Three lower bounds compared for a linear rotor in an axial field

(a) A linear rotor has H = L² + V with V = cos²θ + cos³θ, in units of its rotational constant. E₀ is its lowest energy. Bound E₀ by a solvable potential, by a factorization and by Temple's inequality.
(b) As in (a), with V = 2 cos²θ + cos³θ.

Bounds are rounded outwards (lower ones down, upper ones up), and energy variances are rounded up. Gaps, percentages and ratios of misses come from the rounded numbers as printed.

(a) The ground state has no node, so work among functions of θ alone. Here ∇²ψ = ψ″ + ψ′ cot θ, with weight sin θ. With c = cos θ ∈ [−1, 1], V = c³ + c².

Without V, level n is n(n + 1). Since
  V = c³ + c² = c²(c + 1) ≥ 0
min–max gives E₀ ≥ 0.

For real W(θ), integrating ‖ψ′ + Wψ‖² by parts gives H = A†A + U, with A = d/dθ + W and U = V + div W − W², where div W = W′ + W cot θ. As A†A ≥ 0, E₀ ≥ inf U, and a number lies under U if the difference can be written with no negative term. With W = (kc² + bc + a) sin θ, U = k²c⁶ + 2bkc⁵ + (2ak + b² − k²)c⁴ + (2ab − 2bk + 4k + 1)c³ + (a² − 2ak − b² + 3b + 1)c² + (−2ab + 2a − 2k)c − a² − b, and inf U is largest near a = −0.192, b = −0.305 and k = −0.250. For W = (−c²/4 − 3c/10 − 19/100) sin θ,
  div W = −c³ − 9c²/10 + 3c/25 + 3/10 and W² = −c⁶/16 − 3c⁵/20 − 49c⁴/400 + 9c³/250 + 1489c²/10000 + 57c/500 + 361/10000
  U = c⁶/16 + 3c⁵/20 + 49c⁴/400 − 9c³/250 − 489c²/10000 + 3c/500 + 2639/10000
  U − 32/125 = (c + 1/2)²[(c − 2/5)²[(1/16)(c + 11/10)² + 7/160] + (141/32000 − 3c/800)] + (289c/160000 + 259/128000) ≥ 0
so E₀ ≥ 32/125 = 0.256.

Let E₁ be the next level in this sector. Without V, level n is n(n + 1). Since
  V = c³ + c² = c²(c + 1) ≥ 0
min–max gives E₁ ≥ 2. If E₁ ≥ ρ, then (H − E₀)(H − ρ) ≥ 0, so a state of mean energy η < ρ and variance σ² gives Temple's bounds η − σ²/(ρ − η) ≤ E₀ ≤ η.

For ψ = 1 − 3c/10 − c²/10, Hψ = −c⁵/10 − 2c⁴/5 + 7c³/10 + 2c²/5 − 3c/5 + 1/5. Averaging over the normalized measure, ⟨cⁿ⁺²⟩/⟨cⁿ⟩ = (n + 1)/(n + 3) and odd moments vanish, so ⟨c²⟩ = 1/3, ⟨c⁴⟩ = 1/5, ⟨c⁶⟩ = 1/7, ⟨c⁸⟩ = 1/9 and ⟨c¹⁰⟩ = 1/11. Then
  ‖ψ‖² = ⟨c⁴/100 + 3c³/50 − 11c²/100 − 3c/5 + 1⟩ = 1/500 − 11/300 + 1 = 362/375
  (ψ, Hψ) = ⟨c⁷/100 + 7c⁶/100 − c⁵/20 − 13c⁴/20 + 16c³/25 + 14c²/25 − 33c/50 + 1/5⟩ = 1/100 − 13/100 + 14/75 + 1/5 = 4/15
  ‖Hψ‖² = ⟨c¹⁰/100 + 2c⁹/25 + c⁸/50 − 16c⁷/25 + 29c⁶/100 + c⁵ − 21c⁴/25 − c³/5 + 13c²/25 − 6c/25 + 1/25⟩ = 1/1100 + 1/450 + 29/700 − 21/125 + 13/75 + 1/25 = 7787/86625
so η = (4/15)/(362/375) = 50/181 and σ² = (7787/86625)/(362/375) − (50/181)² < 0.0169. Thus E₀ ≥ 50/181 − 0.0169/(2 − 50/181) > 0.2664.

So 0.2664 ≤ E₀ ≤ 0.2763, a gap of 3.6% of the zero-point energy. Numerically (uncertified) E₀ ≈ 0.27218. On the same scale the lower bounds 0.0000, 0.2560 and 0.2664 miss it by 100%, 5.9% and 2.1%, and the upper by 1.5%. Here Temple's inequality comes 0.01618/0.00578 ≈ 2.8 times closer than the factorization.

(b) With c = cos θ ∈ [−1, 1], V = c³ + 2c².

Without V, level n is n(n + 1). Since
  V = c³ + 2c² = c²(c + 2) ≥ 0
min–max gives E₀ ≥ 0.

With W = ac sin θ, U = a²c⁴ + c³ + (−a² + 3a + 2)c² − a, and inf U is largest near a = −0.333. For W = −(c/3) sin θ,
  div W = 1/3 − c² and W² = c²/9 − c⁴/9
  U = c⁴/9 + c³ + 8c²/9 + 1/3
  U − 1/3 = c⁴/9 + c³ + 8c²/9 = c²(c + 1)(c/9 + 8/9) ≥ 0
so E₀ ≥ 1/3 > 0.3333.

Without V, level n is n(n + 1). Since
  V = c³ + 2c² = c²(c + 2) ≥ 0
min–max gives E₁ ≥ 2.

For ψ = 1 − 3c/16 − c²/4, (H − 1)ψ = −c⁵/4 − 11c⁴/16 + 5c³/8 + 3c²/4 − 3c/16 − 1/2. Averaging over the normalized measure, ⟨cⁿ⁺²⟩/⟨cⁿ⟩ = (n + 1)/(n + 3) and odd moments vanish, so ⟨c²⟩ = 1/3, ⟨c⁴⟩ = 1/5, ⟨c⁶⟩ = 1/7, ⟨c⁸⟩ = 1/9 and ⟨c¹⁰⟩ = 1/11. Then
  ‖ψ‖² = ⟨c⁴/16 + 3c³/32 − 119c²/256 − 3c/8 + 1⟩ = 1/80 − 119/768 + 1 = 3293/3840
  (ψ, (H − 1)ψ) = ⟨c⁷/16 + 7c⁶/32 − 71c⁵/256 − 127c⁴/128 + 17c³/32 + 233c²/256 − 3c/32 − 1/2⟩ = 1/32 − 127/640 + 233/768 − 1/2 = −1397/3840
  ‖(H − 1)ψ‖² = ⟨c¹⁰/16 + 11c⁹/32 + 41c⁸/256 − 79c⁷/64 − 35c⁶/64 + 185c⁵/128 + 65c⁴/64 − 29c³/32 − 183c²/256 + 3c/16 + 1/4⟩ = 1/176 + 41/2304 − 5/64 + 13/64 − 61/256 + 1/4 = 1015/6336
so η = 1 + (−1397/3840)/(3293/3840) = 1896/3293 and σ² = (1015/6336)/(3293/3840) − (1397/3293)² < 0.00684. Thus E₀ ≥ 1896/3293 − 0.00684/(2 − 1896/3293) > 0.5709.

So 0.5709 ≤ E₀ ≤ 0.5758, a gap of 0.85% of the zero-point energy. Numerically (uncertified) E₀ ≈ 0.57529. On the same scale the lower bounds 0.0000, 0.3333 and 0.5709 miss it by 100%, 42% and 0.76%, and the upper by 0.089%. Here Temple's inequality comes 0.24199/0.00439 ≈ 55 times closer than the factorization.